H₆⁵⁺ as a regular hexagon: a lower bound from the local energy of a combination of Slater functions

An electron moves around these fixed nuclei, with positions (x, y, z) in bohr:
  1: charge 1 at (5, 0, 0)
  2: charge 1 at (2.5, 4.33, 0)
  3: charge 1 at (−2.5, 4.33, 0)
  4: charge 1 at (−5, 0, 0)
  5: charge 1 at (−2.5, −4.33, 0)
  6: charge 1 at (2.5, −4.33, 0)
E is the ground-state energy. In atomic units, without the constant repulsion between the nuclei, H = −∇²/2 + V, where V is the sum over the nuclei of −(charge)/(distance from the nucleus). Write Δ for ∇².
A variational calculation with many Gaussians gives E ≈ −1.2845 (computed). The task is to prove a lower bound without a basis set.

Terms that are alike share a coefficient, and are written as sums:
  Σ is over all the nuclei
  Σ_K is over the pairs (1, 2), (1, 6), (2, 3), (3, 4), (4, 5) and (5, 6), 5.0 apart
  Σ_L is over the pairs (1, 4), (2, 5) and (3, 6), 10 apart
Inside a sum, a is the electron's distance from the first nucleus and b from the second. So |∇a| = 1 and Δa = 2/a, and c = ∇a·∇b is the cosine of the angle between the directions to the two nuclei. Also r² = x² + y² + z².

For a positive function P, which may have cusps but no kink across a surface, the local energy of φ = P is
  W = Hφ/φ = V − ΔP/(2P).
For any state ψ, integration by parts gives ⟨ψ|H − W|ψ⟩ = ∫|∇ψ − ψ∇φ/φ|²/2 ≥ 0, so E ≥ inf W (Barta's inequality). If P is a linear combination of fixed functions, W ≥ a given bound is one linear constraint on the coefficients for each point, so the best bound comes from linear programs, and needs no integrals. Only a few constraints are active. Adding a multiple of f to P changes W at the rate ((V − W)f − Δf/2)/P. The sum of these rates, weighted by the active constraints' Lagrange multipliers, is the rate at which the best bound starts to change, so it gives the coefficient's sign. The exception is an f that outgrows P far away, as a negative coefficient would then make P negative. Limits are for ε → 0⁺. Where W diverges, the constraint is that its leading coefficient is not negative, and the rates are those of that coefficient. The rates use the printed coefficients. Multipliers and optimized values are only computed. The multipliers add up to 1, apart from those where W diverges, and negligible ones are left out. “Proved” means that P > 0 and W ≥ the bound were verified for all configurations by interval arithmetic on boxes, with 1/r as a coordinate far away, and with each pole bounded through its coefficient. Proved bounds are rounded down, and the gaps and their percentages come from the bounds and E as printed.

Far away, W tends to −k²/2 if P falls off as exp(−kr), so the bound can only approach E if k ≤ √(−2E) ≈ 1.60. Start with equal orbitals on all the nuclei, P = Σ(exp(−1.5a)). At a nucleus, W has a pole with coefficient 1.5/P minus the charge. For one nucleus of each kind:
  nucleus 1: P ≈ 1.001, coefficient 0.499
No pole is negative, and E ≥ −2.03 is proved, which leaves a gap of 0.75 to the computed E. W is lowest at (0, 0, 0), 5.0 from nuclei 1, 2, 3, 4, 5 and 6, which is constraint (1).

Each new term comes from a scan of simple ones, with exponents and constants sized from the variational calculation. Every candidate in turn is added, with all the coefficients roughly optimized, and is set aside if that fails or makes them very large. One of the rest is picked by how close its bound comes to the computed E, with a penalty for a long formula. The other candidates shown are sampled afterwards, favouring those that gain, but leaving out any that beat it or nearly tie. Pairs of the candidates shown are tried too, though some may be skipped. A pair is kept only if it looks clearly better than those tried that include the term picked and have no tiny coefficient. The search also tries dropping a term that it added earlier. These tries are reported only when they are adopted.

Round 1. About 45 candidates are tried for a term βf, including these:
  f = exp(−2√(5 + r²)), Δf = (4r²/(5 + r²) + 2r²/((5 + r²)√(5 + r²)) − 6/√(5 + r²)) exp(−2√(5 + r²)).
  f = Σ_K((a + b)² exp(−0.75a − 0.75b)), Δf = Σ_K((4(a + b)/a − 1.5(a + b)²/a + 4(a + b)/b − 1.5(a + b)²/b + 4(1 + c) − 6(1 + c)(a + b) + 1.125(1 + c)(a + b)²) exp(−0.75a − 0.75b)). It outgrows P far away, so β ≥ 0.
  f = Σ_L(exp(−1.5a − 0.75b) + exp(−0.75a − 1.5b)), Δf = Σ_L((−3/a − 1.5/b + 2.8125 + 2.25c) exp(−1.5a − 0.75b) + (−1.5/a − 3/b + 2.8125 + 2.25c) exp(−0.75a − 1.5b)).
  f = exp(−2√(2 + r²)), Δf = (4r²/(2 + r²) + 2r²/((2 + r²)√(2 + r²)) − 6/√(2 + r²)) exp(−2√(2 + r²)).
  f = Σ(a exp(−2a)), Δf = Σ((2/a − 8 + 4a) exp(−2a)).
  f = Σ_K((a − b)² exp(−0.75a − 0.75b)), Δf = Σ_K((4(a − b)/a − 1.5(a − b)²/a − 4(a − b)/b − 1.5(a − b)²/b + 4(1 − c) + 1.125(1 + c)(a − b)²) exp(−0.75a − 0.75b)).
  f = z² exp(−1.5√(5 + r²))/(5 + r²), Δf = (2/(5 + r²) − 10.5z²/((5 + r²)√(5 + r²)) − 14z²/(5 + r²)² + 2.25r²z²/(5 + r²)² + 7.5r²z²/((5 + r²)²√(5 + r²)) + 8r²z²/(5 + r²)³) exp(−1.5√(5 + r²)).
With all the coefficients optimized again:
  f | rate at (1) | best β | bound
  exp(−2√(5 + r²)) | 7.5 | 2.3 | −1.91
  Σ_K((a + b)² exp(−0.75a − 0.75b)) | 62 | 0.27 | −1.43
  Σ_L(exp(−1.5a − 0.75b) + exp(−0.75a − 1.5b)) | 0.023 | 130 | −1.84
  exp(−2√(2 + r²)) | 52 | 0.18 | −1.93
  Σ(a exp(−2a)) | −0.17 | −0.60 | −1.89
  Σ_K((a − b)² exp(−0.75a − 0.75b)) | −1.0 | −0.15 | −1.87
  z² exp(−1.5√(5 + r²))/(5 + r²) | −2.1 | no gain (meaning under about 1% of what is left to gain)
Keep Σ_K((a + b)² exp(−0.75a − 0.75b)), so that P = Σ(exp(−1.5a)) + β Σ_K((a + b)² exp(−0.75a − 0.75b)).
With β = 0.3, E ≥ −1.429 is proved, which leaves a gap of 0.14.
At the optimum, the active constraints are:
  (1) (2.47, 3.37, 0), 0.96 from nucleus 2: multiplier 0.73
  (2) (0, 0, 0), 5.0 from nuclei 1, 2, 3, 4, 5 and 6: multiplier 0.27

Round 2. About 40 candidates are tried for a term γf, including these:
  f = Σ_K((a − b)² exp(−0.75a − 0.75b)).
  f = Σ_L((a − b)² exp(−0.75a − 0.75b)), Δf = Σ_L((4(a − b)/a − 1.5(a − b)²/a − 4(a − b)/b − 1.5(a − b)²/b + 4(1 − c) + 1.125(1 + c)(a − b)²) exp(−0.75a − 0.75b)).
  f = Σ_L(exp(−0.3a − 1.2b) + exp(−1.2a − 0.3b)), Δf = Σ_L((−0.6/a − 2.4/b + 0.09(17 + 8c)) exp(−0.3a − 1.2b) + (−2.4/a − 0.6/b + 0.09(17 + 8c)) exp(−1.2a − 0.3b)).
  f = Σ_K(b² exp(−1.5a) + a² exp(−1.5b)), Δf = Σ_K((6 − 3b²/a + 2.25b² − 6bc) exp(−1.5a) + (6 − 3a²/b + 2.25a² − 6ac) exp(−1.5b)).
  f = Σ_L(ab exp(−0.75a − 0.75b)), Δf = Σ_L((2a/b + 2b/a − 3a − 3b + 2c + 1.125ab − 1.5ac − 1.5bc + 1.125abc) exp(−0.75a − 0.75b)).
  f = Σ_K(exp(−1.5b)/(2 + a) + exp(−1.5a)/(2 + b)), Δf = Σ_K((−3/(a(2 + b)) + 2.25/(2 + b) − 2/(b(2 + b)²) + 3c/(2 + b)² + 2/(2 + b)³) exp(−1.5a) + (−3/(b(2 + a)) + 2.25/(2 + a) − 2/(a(2 + a)²) + 3c/(2 + a)² + 2/(2 + a)³) exp(−1.5b)).
  f = Σ_K(exp(−1.5a − 0.75b) + exp(−0.75a − 1.5b)), Δf = Σ_K((−3/a − 1.5/b + 2.8125 + 2.25c) exp(−1.5a − 0.75b) + (−1.5/a − 3/b + 2.8125 + 2.25c) exp(−0.75a − 1.5b)).
With all the coefficients optimized again:
  f | rates at (1), (2) | weighted sum | best γ | bound
  Σ_K((a − b)² exp(−0.75a − 0.75b)) | 0.30, −0.032 | 0.21 | 0.32 | −1.419
  Σ_L((a − b)² exp(−0.75a − 0.75b)) | 0.032, −0.065 | 0.0058 | no gain
  Σ_L(exp(−0.3a − 1.2b) + exp(−1.2a − 0.3b)) | 0.015, 0.0038 | 0.012 | 11 | −1.391
  Σ_K(b² exp(−1.5a) + a² exp(−1.5b)) | −5.7, −0.68 | −4.3 | −0.0053 | −1.419
  Σ_L(ab exp(−0.75a − 0.75b)) | −0.0091, 0.20 | 0.047 | no gain
  Σ_K(exp(−1.5b)/(2 + a) + exp(−1.5a)/(2 + b)) | 0.015, −0.0065 | 0.0092 | 24 | −1.419
  Σ_K(exp(−1.5a − 0.75b) + exp(−0.75a − 1.5b)) | 0.012, −0.0020 | 0.0082 | 4.3 | −1.421
Keep Σ_L(exp(−0.3a − 1.2b) + exp(−1.2a − 0.3b)), so that P = Σ(exp(−1.5a)) + β Σ_K((a + b)² exp(−0.75a − 0.75b)) + γ Σ_L(exp(−0.3a − 1.2b) + exp(−1.2a − 0.3b)).
With γ = 10 and β = 0.2, E ≥ −1.394 is proved, which leaves a gap of 0.11.
At the optimum, the active constraints are:
  (1) (0, 0, 0), 5.0 from nuclei 1, 2, 3, 4, 5 and 6: multiplier 0.64
  (2) (3, 5.3, 0), 1.1 from nucleus 2: multiplier 0.36

Round 3. About 40 candidates are tried for a term δf, including these:
  f = Σ_L(exp(−1.5a − 0.75b) + exp(−0.75a − 1.5b)).
  f = z² exp(−1.5√(5 + r²))/(5 + r²).
  f = Σ_L((a + b)² exp(−0.75a − 0.75b)), Δf = Σ_L((4(a + b)/a − 1.5(a + b)²/a + 4(a + b)/b − 1.5(a + b)²/b + 4(1 + c) − 6(1 + c)(a + b) + 1.125(1 + c)(a + b)²) exp(−0.75a − 0.75b)).
  f = Σ(exp(−2a)), Δf = Σ((4 − 4/a) exp(−2a)).
  f = Σ_K(exp(−0.75a − 0.75b)/(a + b)), Δf = Σ_K((−1.5/(a(a + b)) − 1.5/(b(a + b)) + 1.125(1 + c)/(a + b) − 2/(a(a + b)²) − 2/(b(a + b)²) + 3(1 + c)/(a + b)² + 4(1 + c)/(a + b)³) exp(−0.75a − 0.75b)).
  f = Σ(a exp(−2a)).
  f = Σ_L(exp(−1.5b)/(2 + a) + exp(−1.5a)/(2 + b)), Δf = Σ_L((−3/(a(2 + b)) + 2.25/(2 + b) − 2/(b(2 + b)²) + 3c/(2 + b)² + 2/(2 + b)³) exp(−1.5a) + (−3/(b(2 + a)) + 2.25/(2 + a) − 2/(a(2 + a)²) + 3c/(2 + a)² + 2/(2 + a)³) exp(−1.5b)).
With all the coefficients optimized again:
  f | rates at (1), (2) | weighted sum | best δ | bound
  Σ_L(exp(−1.5a − 0.75b) + exp(−0.75a − 1.5b)) | 0.00027, −0.00015 | 0.00012 | 96 | −1.383
  z² exp(−1.5√(5 + r²))/(5 + r²) | −0.068, −0.0000034 | −0.044 | no gain
  Σ_L((a + b)² exp(−0.75a − 0.75b)) | 0.66, −0.015 | 0.42 | 0.044 | −1.376
  Σ(exp(−2a)) | −0.0037, −0.095 | −0.037 | −0.54 | −1.374
  Σ_K(exp(−0.75a − 0.75b)/(a + b)) | −0.0018, −0.0026 | −0.0021 | −4.3 | −1.385
  Σ(a exp(−2a)) | −0.014, 0.19 | 0.059 | 0.46 | −1.377
  Σ_L(exp(−1.5b)/(2 + a) + exp(−1.5a)/(2 + b)) | −0.0019, −0.0017 | −0.0018 | −12 | −1.346
Keep Σ_L(exp(−1.5b)/(2 + a) + exp(−1.5a)/(2 + b)), so that P = Σ(exp(−1.5a)) + β Σ_K((a + b)² exp(−0.75a − 0.75b)) + γ Σ_L(exp(−0.3a − 1.2b) + exp(−1.2a − 0.3b)) + δ Σ_L(exp(−1.5b)/(2 + a) + exp(−1.5a)/(2 + b)).
With δ = −12.4, γ = 6 and β = 0.03, E ≥ −1.348 is proved, which leaves a gap of 0.064.

Round 4. So far k = 1.5. Try other values in P = Σ(exp(−ka)) + β Σ_K((a + b)² exp(−0.5ka − 0.5kb)) + γ Σ_L(exp(−0.8ka − 0.2kb) + exp(−0.2ka − 0.8kb)) + δ Σ_L(exp(−kb)/(2 + a) + exp(−ka)/(2 + b)), optimizing the coefficients for each:
  k = 1.1: set aside (meaning that the optimization failed, or made a coefficient far larger)
  k = 1.2: set aside
  k = 1.3: set aside
  k = 1.5: −1.346
  k = 1.6: −1.424
So k stays at 1.5.

Round 5. About 35 candidates are tried for a term ηf, including these:
  f = Σ(a exp(−2a)).
  f = Σ_L((a − b)² exp(−0.75a − 0.75b)).
  f = Σ(exp(−2a)).
  f = Σ_L((a − b) exp(−1.5a) + (b − a) exp(−1.5b)), Δf = Σ_L((2/a − 2/b − 6 + 3b/a + 2.25a − 2.25b + 3c) exp(−1.5a) + (−2/a + 2/b − 6 + 3a/b − 2.25a + 2.25b + 3c) exp(−1.5b)).
  f = Σ(a exp(−4a)), Δf = Σ((2/a − 16 + 16a) exp(−4a)).
  f = Σ_L(ab exp(−0.75a − 0.75b)).
  f = Σ_K(exp(−1.5a − 0.75b) + exp(−0.75a − 1.5b)).
With all the coefficients optimized again:
  f | best η | bound
  Σ(a exp(−2a)) | no gain
  Σ_L((a − b)² exp(−0.75a − 0.75b)) | −1.0 | −1.326
  Σ(exp(−2a)) | 0.053 | −1.344
  Σ_L((a − b) exp(−1.5a) + (b − a) exp(−1.5b)) | −0.036 | −1.343
  Σ(a exp(−4a)) | no gain
  Σ_L(ab exp(−0.75a − 0.75b)) | 0.038 | −1.330
  Σ_K(exp(−1.5a − 0.75b) + exp(−0.75a − 1.5b)) | 1.2 | −1.344
Keep Σ_L((a − b)² exp(−0.75a − 0.75b)), so that P = Σ(exp(−1.5a)) + β Σ_K((a + b)² exp(−0.75a − 0.75b)) + γ Σ_L(exp(−0.3a − 1.2b) + exp(−1.2a − 0.3b)) + δ Σ_L(exp(−1.5b)/(2 + a) + exp(−1.5a)/(2 + b)) + η Σ_L((a − b)² exp(−0.75a − 0.75b)).
With η = −1, δ = −13.3, γ = 10 and β = 0.0577, E ≥ −1.327 is proved, which leaves a gap of 0.043.

In all, P = Σ(exp(−1.5a)) + 0.0577 Σ_K((a + b)² exp(−0.75a − 0.75b)) + 10 Σ_L(exp(−0.3a − 1.2b) + exp(−1.2a − 0.3b)) − 13.3 Σ_L(exp(−1.5b)/(2 + a) + exp(−1.5a)/(2 + b)) − Σ_L((a − b)² exp(−0.75a − 0.75b))
gives E ≥ −1.327. The gap is 3.3% of the binding energy, −E.